Quantum bond vibrations in a C₁₈H₁₄ skeleton with two seven-membered rings and one eight-membered ring

In a Su–Schrieffer–Heeger model without Coulomb terms, 18 π electrons in all, each of spin ½, move on 18 carbon atoms, bonded along 1–2–3–4–5–6–7–8–9–10–11–12–13–1, 3–10, 7–18–17–16–15–14–8. The one-electron matrix h has −t on each of the 20 bonds, and each t is the coordinate of its own untruncated oscillator, with the potential (t − 1)²/κ and the quantum ω. In units of an unstrained bond's hopping, κ = 0.4 and ω = 0.1. Enclose the ground energy E, counted from the free oscillators' zero-point energy.

Bounds are rounded outwards (lower ones down, upper ones up), and both terms of a bond's energy are rounded so as to lower it. The tables' gaps come from the printed numbers.

At t = 1, det(x + h) = (x³ + x² − 2x − 1)(x⁵ − x⁴ − 5x³ + 4x² + 4x − 1)(x¹⁰ − 12x⁸ + 49x⁶ − 81x⁴ − 2x³ + 47x² + 4x − 4). The occupied Hückel levels are −2.354, −2.091, −1.676, −1.560, −1.443, −1.247, −1.086, −0.268, −0.216, which give −23.882. A Lewis structure that doubles 1–13, 2–3, 4–5, 6–7, 8–14, 9–10, 11–12, 15–16, 17–18, at t = 1.4, gives E ≤ −9·2.4 = −21.6.

At any geometry the electrons' energy is at least −tr|X|, with X = h − μ, and tr|X| ≤ tr(A + XA⁻¹X)/2 for every matrix A > 0. That is quadratic in the t's, so H lies above a set of softened harmonic oscillators. For μ = 0 and a diagonal A, each atom adds −A/2. A bond gains −ct², with c the mean of 1/A on its two atoms, and its ground energy is −c/(1 − κc) + (ω/2)(√(1 − κc) − 1).
A = 1.9, as in McClelland's bound, gives E ≥ −18·0.95 − 20(0.6667 + 0.0056) = −30.546. Better, take A = 1.8 on the 14 atoms with two bonds and 2.2 on the four atoms with three bonds:
ten bonds of type 2–2: c = 5/9, 1 − κc = 7/9, energy −0.7143 − 0.006
eight bonds of type 2–3: c = 50/99, 1 − κc = 79/99, energy −0.633 − 0.0054
two bonds of type 3–3: c = 5/11, 1 − κc = 9/11, energy −0.5556 − 0.0048
So E ≥ −(14·1.8 + 4·2.2)/2 − 10·0.7203 − 8·0.6384 − 2·0.5604 = −30.431.

From above, relaxing the bonds to t = 1 + κp, with p the bond order, moves the levels to −2.88, −2.57, −2.11, −1.95, −1.78, −1.56, −1.36, −0.34, −0.27, at an elastic cost of 2.899. From the unrounded levels, that determinant gives E ≤ −26.777, and mixing in states with one phonon and one electron–hole pair gives E ≤ −26.827 (30 ms). The unrounded levels' HOMO–LUMO gap goes from 0.606 to 0.763. The tables give upper minus lower bound relative to the upper bound's gain over Hückel, here 2.945. The choice A = |X|, with μ at the Fermi level, makes the inequality exact at one geometry. At the relaxed one its diagonal is 1.62, 1.56, 1.89, 1.54, 1.63, 1.54, 1.89, 1.90, 1.51, 1.90, 1.55, 1.63, 1.59, 1.55, 1.63, 1.59, 1.62, 1.56. The first two rows are worked above, and each later bound is a separate certificate with a full matrix A.
A | E ≥ | gap
a number | −30.546 | 126%
by number of bonds | −30.431 | 122%
|X| with every t ≈ 1.24 | −27.018 | 6.5%
|X| at the relaxed geometry | −26.999 | 5.8%
optimized (40 ms) | −26.993 | 5.6%

At the relaxed geometry the comparison potential touches the true one and is convex, so for classical nuclei that geometry is the global minimum (to 10⁻⁶ in energy). The optimized A leaves frequencies of 0.67 to 0.90 times ω. Against the determinant it loses 0.216, 2.6% of that in the potential's minimum and 97.4% in zero-point energy, while the phonon admixture gains 0.050. Uncertified:
bonds | Hückel p | relaxed t | mean t in the lower bound
1–2, 4–5, 5–6, 17–18 | 0.65 | 1.26 | 1.26
1–13, 16–17 | 0.64 | 1.26 | 1.25
2–3, 7–18 | 0.59 | 1.24 | 1.23
3–4, 6–7 | 0.57 | 1.23 | 1.23
3–10, 7–8 | 0.40 | 1.15 | 1.15
8–9, 9–10 | 0.59 | 1.24 | 1.24
8–14, 10–11 | 0.58 | 1.23 | 1.23
11–12, 14–15 | 0.66 | 1.27 | 1.26
12–13, 15–16 | 0.63 | 1.25 | 1.25

one change | range of relaxed t | E ≥, relaxed A | E ≥, optimized A | E ≤ | gap
ω = 0.03 | as above | −26.845 | −26.844 | −26.793 | 1.8%
ω = 0.3 | as above | −27.441 | −27.393 | −26.909 | 16%
ω = 0.5 | as above | −27.883 | −27.766 | −26.975 | 26%
ω = 1 | as above | −28.988 | −28.620 | −27.102 | 47%
κ = 0.1 | 1.04 to 1.07 | −24.665 | −24.664 | −24.620 | 6.0%
κ = 0.2 | 1.08 to 1.13 | −25.444 | −25.443 | −25.356 | 5.9%
κ = 0.3 | 1.12 to 1.20 | −26.222 | −26.219 | −26.092 | 5.7%
κ = 1.2 | 1.40 to 1.98 | unstable | −33.187 | −32.713 | 5.4%
κ = 1.5 | 1.46 to 2.31 | unstable | −35.575 | −35.032 | 4.9%